Ground-state bootstrap of three planar rotors with ferromagnetic coupling

The angles φⱼ have period 2π, and nⱼ = −i ∂/∂φⱼ has no cut-off. H = n₁² + n₂² + n₃² + V, with
  V = 4 cos 2φ₁ − 4 cos(φ₁ − φ₂) + 4 cos 2φ₂ − 4 cos(φ₂ − φ₃) + 4 cos 2φ₃.
Bound the ground energy E₀ on both sides.

Bounds are rounded outwards (lower ones down, upper ones up). Gaps and growth factors come from the printed numbers.

The ground state is invariant under (φ₁, φ₂, φ₃) → (−φ₁, −φ₂, −φ₃), (φ₁, φ₂, φ₃) → (φ₁ + π, φ₂ + π, φ₃ + π) and (φ₁, φ₃) → (φ₃, φ₁). For an angle θ, write i[H, θ] = 2κm with [θ, m] = i, and V′ = i[m, V]. The stationarity of m sin tθ is the recursion 2κt⟨m cos tθ m⟩ = ⟨V′ sin tθ⟩ − ½κt³⟨cos tθ⟩. For instance, at t = 1:
  θ = 2φ₁: κ = 4, m = 0.5n₁, V′ = −4 sin 2φ₁ + 2 sin(φ₁ − φ₂)
    ⟨m cos θ m⟩ = −0.25 − 0.25⟨cos 2φ₁⟩ + 0.125⟨cos(φ₁ + φ₂)⟩ + 0.25⟨cos 4φ₁⟩ − 0.125⟨cos(3φ₁ − φ₂)⟩
  θ = φ₁ − φ₂: κ = 2, m = 0.5n₁ − 0.5n₂, V′ = −4 sin 2φ₁ + 4 sin(φ₁ − φ₂) + 4 sin 2φ₂ − 2 sin(φ₂ − φ₃)
    ⟨m cos θ m⟩ = 0.5 − ⟨cos(φ₁ + φ₂)⟩ + 0.25⟨cos(φ₁ − φ₃)⟩ − 0.25⟨cos(φ₁ − φ₂)⟩ + 0.5⟨cos(3φ₁ − φ₂)⟩ − 0.5⟨cos(2φ₁ − 2φ₂)⟩ − 0.25⟨cos(φ₁ − 2φ₂ + φ₃)⟩ + 0.5⟨cos(φ₁ − 3φ₂)⟩
  θ = 2φ₂: κ = 4, m = 0.5n₂, V′ = −2 sin(φ₁ − φ₂) − 4 sin 2φ₂ + 2 sin(φ₂ − φ₃)
    ⟨m cos θ m⟩ = −0.25 + 0.125⟨cos(φ₁ + φ₂)⟩ − 0.25⟨cos 2φ₂⟩ + 0.125⟨cos(φ₂ + φ₃)⟩ − 0.125⟨cos(φ₁ − 3φ₂)⟩ + 0.25⟨cos 4φ₂⟩ − 0.125⟨cos(3φ₂ − φ₃)⟩

For a real periodic F, H is the local energy ε = (H exp F)/exp F plus a positive form in the operators ∂ⱼ − ∂ⱼF. Take
  F = −0.6 cos 2φ₁ + 0.3 cos(φ₁ − φ₂) − 0.6 cos 2φ₂ + 0.3 cos(φ₂ − φ₃) − 0.6 cos 2φ₃
  ∂₁F = 1.2 sin 2φ₁ − 0.3 sin(φ₁ − φ₂)
  ∂₂F = 0.3 sin(φ₁ − φ₂) + 1.2 sin 2φ₂ − 0.3 sin(φ₂ − φ₃)
  ∂₃F = 0.3 sin(φ₂ − φ₃) + 1.2 sin 2φ₃
  ε = −2.34 + 1.6 cos 2φ₁ + 0.72 cos(φ₁ + φ₂) − 0.09 cos(φ₁ − φ₃) − 3.4 cos(φ₁ − φ₂) + 1.6 cos 2φ₂ + 0.72 cos(φ₂ + φ₃) − 3.4 cos(φ₂ − φ₃) + 1.6 cos 2φ₃ + 0.72 cos 4φ₁ − 0.36 cos(3φ₁ − φ₂) + 0.09 cos(2φ₁ − 2φ₂) + 0.09 cos(φ₁ − 2φ₂ + φ₃) − 0.36 cos(φ₁ − 3φ₂) + 0.72 cos 4φ₂ − 0.36 cos(3φ₂ − φ₃) + 0.09 cos(2φ₂ − 2φ₃) − 0.36 cos(φ₂ − 3φ₃) + 0.72 cos 4φ₃
A sum of squares proves ε ≥ −12.5, so E₀ ≥ −12.5.

At level L, an operator O combines products of up to L of V's exponentials, and of up to L − 1 with one nⱼ. Every state has ⟨O†O⟩ ≥ 0, and the ground state is stationary and has ⟨O†[H, O]⟩ ≥ 0 too. The least and greatest ⟨H⟩ that they allow bound E₀, by exactly checked semidefinite duals. The gap is from the lower bound to the best trial energy, relative to the zero-point energy, E₀ − min V ≈ 9.02.

L | operators | lower, from ⟨O†O⟩ alone | lower | upper | gap | seconds
1 | 14 | −11.70 | −11.60 | none | 0.068 | 0.09
2 | 86 | −10.999 | −10.9894 | −0.21 | 7.1×10⁻⁴ | 6

Trial states give E₀ ≤ −10.917 (a product state) and E₀ ≤ −10.9830 (all |nⱼ| ≤ 9). With constraints left out at level 2:

restriction | lower | distance from the best trial energy grows by
no exponential multiplies an nⱼ | −11.058 | ×12
only multiples of one term's angle | −11.010 | ×4.2
no product of two exponentials | −11.034 | ×8.0
no new operator uses φ₁ − φ₂ or φ₂ − φ₃ | −11.034 | ×8.0
no new operator uses 2φ₂ | −10.996 | ×2.0

The constraints bound other means too. The last two columns are uncertified.

mean of | certified at level 2, with ⟨H⟩ ≤ the trial energy | an optimum of ⟨O†O⟩ ≥ 0 at level 1 | product state
cos(φ₁ − φ₂) | [0.8478, 0.8503] | 0.85 | 0.84
cos 2φ₁ | [−0.6844, −0.6818] | −0.70 | −0.69
cos 2φ₂ | [−0.7105, −0.7078] | −0.69 | −0.72
n₁² | [1.308, 1.324] | 1.09 | 1.33
n₁n₂ | [−0.1550, −0.1474] | −0.14 | 0 within 10⁻⁴

Second-order perturbation theory gives −14.00, which is provably too low. The harmonic approximation min V + ½Σω, with min V ≈ −20 and ω ≈ 5.66, 6.32, 7.48, gives −10.27, which is provably too high.